Spin conditions in density-matrix bounds: HCSi⁻ with C–H at 1.6 Å, (8e, 7o)

The model geometry is linear, with these bond lengths in Å: Si–C 1.64; C–H 1.09. From there C–H is set to 1.6 Å, the pieces moving rigidly. H is the Coulomb Hamiltonian of 8 electrons in the 7 natural orbitals of a CASSCF/cc-pVDZ solution, averaged equally over ³A₁ and ¹A₁, with 7 inner orbitals (5 a₁, 1 b₁, 1 b₂) kept full. This finite model is defined by its integrals in double precision, and its lower bounds say nothing about the continuum.

Orbitals (C2v labels; main atomic weights):
1 (a₁): mixed σ; Si 3p 43%, Si 3s 33%
2 (a₁): σ(C–H); H 1s 52%, C 2p 36%
3 (b₂), 4 (b₁): π(Si–C); C 2p 54%, Si 3p 45%
5 (b₁), 6 (b₂): π*(Si–C); Si 3p 53%, C 2p 44%
7 (a₁): σ*(C–H); H 1s 46%, C 2p 33%

The determinant Φ with occupations |2221100⟩ and unpaired spins up lies at −327.1012 hartree. E is H's lowest triplet eigenvalue, in millihartree (mEh) from there, and −E will be called the correlation energy. How much does each way of imposing the spin tighten the lower bound, and can the bounds order the triplet and the singlet of this H?

Energy bounds are rounded outwards (lower ones down, upper ones up), unless marked ≈. The gaps and percentages that follow come from the printed numbers.

⟨H⟩ is linear in the one- and two-electron density matrices (the moments), so its minimum under conditions that every state obeys is a lower bound, here certified in interval arithmetic. The minimizing moments are called the optimum. With annihilators a, occupations n = a†a and their total N, ⟨B†B⟩ ≥ 0 for any linear combination B of monomials aa (D), a†a† (Q) or a†a (G). For aaa (T1) or a†aa (T2), the three-electron terms cancel in ⟨B†B + BB†⟩ ≥ 0. T2′ is ⟨B†B + CC†⟩ ≥ 0, where C is of type a†aa and B adds single annihilators to it.

Full CI (140 ³A₁ functions) gives a state Ψ with the leading weights |2221100⟩ 0.438, |2212010⟩ 0.438, |2201120⟩ 0.022, |2210210⟩ 0.022, |2021102⟩ 0.018, |2012012⟩ 0.018 and occupations 1.985, 1.892, 1.451, 1.451, 0.553, 0.553, 0.116. With such a weight, Φ may lie well above the Hartree–Fock determinant, which would make relative gaps look smaller. Ψ proves E ≤ −89.419 and is numerically exact, so a lower bound's gap to that is its own slack. The lowest singlet (¹A₁, led by |2222000⟩ 0.850, |2022002⟩ 0.032) is at most −197.454, the lowest quintet (⁵A₁, led by |2211110⟩ 0.910, |2011112⟩ 0.041) is at most 26.0 and the lowest septet (⁷A₁, led by |2111111⟩ 0.822, |1211111⟩ 0.177) is at most 195.0.

With only ⟨X(N − 8)⟩ = 0, for X = 1 or a†a, every spin is admitted, so the singlet caps the bound at −197.454. ⟨X(S_z − 1)⟩ = 0 admits every S ≥ 1. ⟨S²⟩ = 2 on spin-averaged moments admits mixtures, such as 5/6 singlet and 1/6 septet (5/6×0 + 1/6×12 = 2). Those trial states give 5/6×(−197.454) + 1/6×195.0 ≈ −132.0, which is below E and caps that bound. One can also fix ⟨S²⟩ together with any S_z of the triplet. In the top component, S_z = 1, which is Ψ's and has 5 ↑ and 3 ↓ electrons, ⟨S₋S₊⟩ = 2 − 1×2 = 0, so ⟨XS₊⟩ = 0 as well.

Lower bounds on E, with gaps over the correlation energy (– was not run):
imposed | moments | DQG | DQG+T1 | DQG+T1+T2′ | seconds | ⟨S²⟩ at DQG
no spin | 209 | −212.2 (137%) | −203.7 (128%) | −198.8 (122%) | 0.2/0.4/1.6 | 0.06
S², averaged | 209 | −165.9 (86%) | −144.3 (61%) | −137.5 (54%) | 0.2/0.4/1.3 | 2.00
S_z = 1 alone | 503 | −102.81 (15%) | −94.75 (6.0%) | – | 0.6/1.2 | 2.01
S², S_z = 0 | 503 | −165.7 (85%) | −144.2 (61%) | – | 0.6/1.0 | 2.00
S², S_z = 1, S₊ | 503 | −102.29 (14%) | −94.60 (5.8%) | −89.917 (0.56%) | 0.6/1.2/6.1 | 2.00

The top component closes 83% of the averaged DQG gap. In a true triplet, the projection theorem gives that component's n↑, n↓ = n/2 ± 1/2 ⟨s·S⟩ for an orbital with occupation n and spin s. At the DQG optima (uncertified):
orbital | n↑, n↓ in Ψ | top component | averaged n | averaged ⟨s·S⟩ | implied n↑, n↓
1 | 0.993, 0.992 | 0.984, 0.973 | 1.906 | 0.090 | 0.998, 0.908
2 | 0.954, 0.938 | 0.949, 0.933 | 1.822 | 0.178 | 1.000, 0.822
3 | 0.971, 0.480 | 0.968, 0.488 | 1.732 | 0.358 | 1.045, 0.687
4 | 0.971, 0.480 | 0.968, 0.488 | 1.732 | 0.358 | 1.045, 0.687
5 | 0.522, 0.031 | 0.518, 0.031 | 0.292 | 0.382 | 0.337, −0.045
6 | 0.522, 0.031 | 0.518, 0.031 | 0.292 | 0.382 | 0.337, −0.045
7 | 0.067, 0.049 | 0.094, 0.056 | 0.224 | 0.252 | 0.238, −0.014
No triplet has n₃↑ = 1.045, n₄↑ = 1.045, n₅↓ = −0.045, n₆↓ = −0.045 or n₇↓ = −0.014.

Even in the top component, the DQG optimum violates T1, for example on orbitals 2 [σ(C–H)], 3 [π(Si–C)], 6 [π*(Si–C)] and 7 [σ*(C–H)]. Take B₁ = a₇↓a₇↑a₃↓ and B₂ = a₇↓a₆↑a₂↓ (braces are anticommutators).
rounded mean of | Ψ | DQG
{B₁†, B₁} = n₃↓n₇↑n₇↓ + (1−n₃↓)(1−n₇↑)(1−n₇↓) = 1 − n₃↓ − n₇↑ − n₇↓ + n₃↓n₇↑ + n₃↓n₇↓ + n₇↑n₇↓ | 0.504 | 0.485
{B₂†, B₂} = n₂↓n₆↑n₇↓ + (1−n₂↓)(1−n₆↑)(1−n₇↓) | 0.022 | 0.007
{B₁†, B₂} = [n₇↓ + (1−n₇↓)]a†₃↓a†₇↑a₆↑a₂↓ = a†₃↓a†₇↑a₆↑a₂↓ | 0.087 | 0.090
In the last column the cross term's size exceeds the Cauchy–Schwarz limit √(0.485×0.007) = 0.058. For B = B₁ − 4B₂, ⟨B†B + BB†⟩ = 0.485 + 16×0.007 − 8×0.090 = −0.123, against 0.160 in Ψ. Alone, this 2×2 block gives E ≥ −102.25, closing 0.3% of the gap.

There too, the DQG optimum violates T2, for example on orbitals 2 [σ(C–H)], 3 [π(Si–C)], 6 [π*(Si–C)] and 7 [σ*(C–H)]. Take B₁ = a†₂↑a₇↑a₃↓ and B₂ = a†₂↑a₆↑a₂↓.
rounded mean of | Ψ | DQG
{B₁†, B₁} = (1−n₂↑)n₃↓n₇↑ + n₂↑(1−n₃↓)(1−n₇↑) = n₂↑ − n₂↑n₃↓ − n₂↑n₇↑ + n₃↓n₇↑ | 0.508 | 0.485
{B₂†, B₂} = (1−n₂↑)n₂↓n₆↑ + n₂↑(1−n₂↓)(1−n₆↑) | 0.023 | 0.010
{B₁†, B₂} = [(1−n₂↑) + n₂↑]a†₃↓a†₇↑a₆↑a₂↓ = a†₃↓a†₇↑a₆↑a₂↓ | 0.087 | 0.090
In the last column the cross term's size exceeds the Cauchy–Schwarz limit √(0.485×0.010) = 0.070. For B = B₁ − 4B₂, ⟨B†B + BB†⟩ = 0.485 + 16×0.010 − 8×0.090 = −0.075, against 0.180 in Ψ. Alone, this 2×2 block gains next to nothing.

With averaged moments, the DQG optimum violates T1, for example on orbitals 2 [σ(C–H)], 4 [π(Si–C)] and 7 [σ*(C–H)]. Take B₁ = a₇↓a₄↑a₂↑ and B₂ = a₇↑a₄↓a₂↑.
rounded mean of | averaged Ψ | DQG
{B₁†, B₁} = n₂↑n₄↑n₇↓ + (1−n₂↑)(1−n₄↑)(1−n₇↓) = 1 − n₂↑ − n₄↑ − n₇↓ + n₂↑n₄↑ + n₂↑n₇↓ + n₄↑n₇↓ | 0.007 | 0.009
{B₂†, B₂} = n₂↑n₄↓n₇↑ + (1−n₂↑)(1−n₄↓)(1−n₇↑) | 0.013 | −0.005
{B₁†, B₂} = [n₂↑ + (1−n₂↑)]a†₄↑a†₇↓a₇↑a₄↓ = a†₄↑a†₇↓a₇↑a₄↓ | 0.000 | 0.033
The last column's −0.005 for B₂ is already impossible, and the cross term makes it worse. For B = B₁ − B₂, ⟨B†B + BB†⟩ = 0.009 − 0.005 − 2×0.033 = −0.062, against 0.020 in the averaged Ψ.

The singlet is bounded with averaged moments and ⟨S²⟩ = 0. With the top component's bounds and the two trial energies, that encloses its height above the triplet.
conditions | singlet ≥ | at least | at most
DQG | −211.76 | −211.76 − (−89.419) = −122.341 | −197.454 − (−102.29) = −95.164
DQG+T1 | −203.29 | −203.29 − (−89.419) = −113.871 | −197.454 − (−94.60) = −102.854
DQG+T1+T2′ | −198.719 | −198.719 − (−89.419) = −109.300 | −197.454 − (−89.917) = −107.537
DQG proves that the singlet is the lower of the two in these orbitals, and the last rung pins the splitting to a width of 1.763, or 1.6% of the trial energies' difference.